The dipole moment μ_z of BeO⁻ from density matrices under an energy cap

BeO⁻ has a bond of 1.36 Å, with z pointing from Be to O. Ĥ is the Coulomb Hamiltonian of 9 electrons (4 more are frozen) in 8 orbitals: 3σ² 4σ² 1π⁴ 5σ¹ of Hartree–Fock (ROHF) in aug-cc-pVDZ, and the 3 virtual combinations closest to the ANO-RCC-MB space. Its rounded integrals define a finite-basis problem, not the continuum one. Energies are in mEh, with totals counted from E(ROHF) = −89.497 Eh. The spin-averaged Fock levels are 3σ −923 (81% on O), 4σ −236 (96% on O), 1π −160 (83% on O), 5σ 78 (99% on Be), 2π 451 (83% on Be) and 6σ 734 (78% on Be). Percentages are uncertified weights of orbitals on atoms and, below, of vectors in excitations i → a of the ROHF determinant (only the largest are listed).

ψ is the lowest of 616 ²A₁ states (in C₂v), and A is the dipole moment μ_z, Σqz over all charges q, about the centre of nuclear charge (in D). Operators are projected on these states. Enclose ⟨A⟩ in ψ by semidefinite programs over the 352 elements of the spin-averaged one- and two-electron density matrices, given the electron number N, the spin S and an upper bound U on the energy. Only the mean of S² is imposed, which is weaker than working in the state of largest S_z. Bounds are rounded outwards. Widths are taken from the printed bounds; other table entries, intermediate steps and diagnostics use unrounded values.

The one-electron matrix of A has the rounded eigenvalues −4.13, −2.14 (×2), −1, 1.54, 4.45 (×2), 9.73, and the frozen electrons add 4.36. Filling the unrounded ones from either end with 5 up spins and 4 down spins gives A₋ = −13 ≤ A ≤ A₊ = 43.7. Shell by shell, ROHF gives 4.359 (frozen electrons) − 2×1.641 (3σ) − 2×2.331 (4σ) − 4×1.415 (1π) + 9.081 (5σ) ≈ −0.16. Every state has ⟨O†O⟩ ≥ 0 for O ~ aa (D), a†a† (Q) and a†a (G), and ⟨O†O + OO†⟩ ≥ 0 for aaa (T1) and a†aa (T2). For O ~ a†a that keep its spin and spatial symmetry, the eigenstate ψ also obeys 8 Brillouin equations ⟨[Ĥ, O]⟩ = 0 (B) and, being the lowest, stability, ⟨[O†, [Ĥ, O]]⟩ ≥ 0 (St). So ⟨A⟩ lies between the extremes of A over all density matrices that pass these tests and have ⟨Ĥ⟩ ≤ U; no gap is needed. With U = −64.53, from full CI, verified dual solutions give these intervals, whose widths are in units of 0.893, the distance from ROHF's −0.162 to the uncertified true 0.731:
conditions | largest block | seconds | energy ≥ | ⟨A⟩ | width
D and occupations ≤ 2 | 16 | 0.12 | −3173 | [−13.0, 33.4] | 52
DQ | 16 | 0.15 | −503 | [−4.1, 18.7] | 26
DQG | 24 | 0.33 | −74.1 | [−0.4, 2.6] | 3.4
DQG + B | 24 | 0.31 | −74.1 | [0.3, 2.2] | 2.1
DQG + T1 + T2 | 160 | 6.7 | −66.6 | [0.2, 1.4] | 1.3
DQG + T1 + T2 + B | 160 | 6.2 | −66.6 | [0.54, 1.11] | 0.64

B removes 37% of the DQG width. It cannot raise the energy bound, since the relaxed set is closed under orbital rotations. T1 and T2 take the distance from that bound to U from 9.57 to 2.07, for which a square-root law predicts a width of 3×√(2.07/9.57) ≈ 1.4; it is 1.2. Keeping occupations between 0 and 2, DQG + B gives [−0.2, 3.2] without D, [0.1, 6.0] without Q and [−1.5, 17.9] without G.

On states of this N and S, with the squares O†O sorted by O's spin, the DQG certificates read, with rounded multipliers, A + 0.4 ⪰ 0.0675(U − Ĥ) + squares, whose mean in ψ includes 68% from singlet G, 16% from triplet G and 8.4% from singlet D; and 2.6 − A ⪰ 0.0896(U − Ĥ) + squares, whose mean in ψ includes 57% from singlet G, 13% from triplet G and 12% from singlet Q. DQG's extreme one-electron density matrices (uncertified) differ most in:
element | of A | at the minimum | in ψ | at the maximum
5σ | 9.08 | 0.995 | 1.001 | 1.108
4σ–5σ | 0.82 | −0.004 | 0.025 | 0.086
1π–2π | 2.06 | −0.006 | 0.051 | 0.072
5σ–6σ | 2.34 | −0.090 | −0.025 | −0.015
The minimum has |⟨[Ĥ, O]⟩| = 120 for the rotation of 1π into 2π, and a violated doublet T2 condition, led by a†(5σ) a(1π) a(2π). The maximum has |⟨[Ĥ, O]⟩| = 91 for the rotation of 1π into 2π, and a violated doublet T2 condition, led by a†(2π) a(1π) a(2π).

Looser caps give these intervals, beside the extremes over genuine states under the same cap:
cap U | all ²A₁ states (uncertified) | DQG | DQG + B | DQG + B + St
none | – | [−13.0, A₊] | [−7.7, 41.9] | [−4.6, 25.0]
0 (ROHF) | [−2.5, 4.9] | [−2.7, 6.6] | [−0.8, 5.9] | [−0.8, 5.9]
−59.1 (CISD) | [−0.2, 1.7] | [−0.7, 3.0] | [0.2, 2.5] | [0.2, 2.5]
−64.53 (full CI) | [0.698, 0.764] | [−0.4, 2.6] | [0.3, 2.2] | [0.3, 2.2]

With no cap, B and St leave 52% of DQG's interval, and B alone 87%. The ROHF value, −0.162, is first excluded by DQG + B, and DQG + T1 + T2 + B proves that correlation in this space raises ⟨A⟩ by 0.70 to 1.28 D. ⟨A⟩ is positive, as DQG + B is the first to prove; ROHF has it wrong.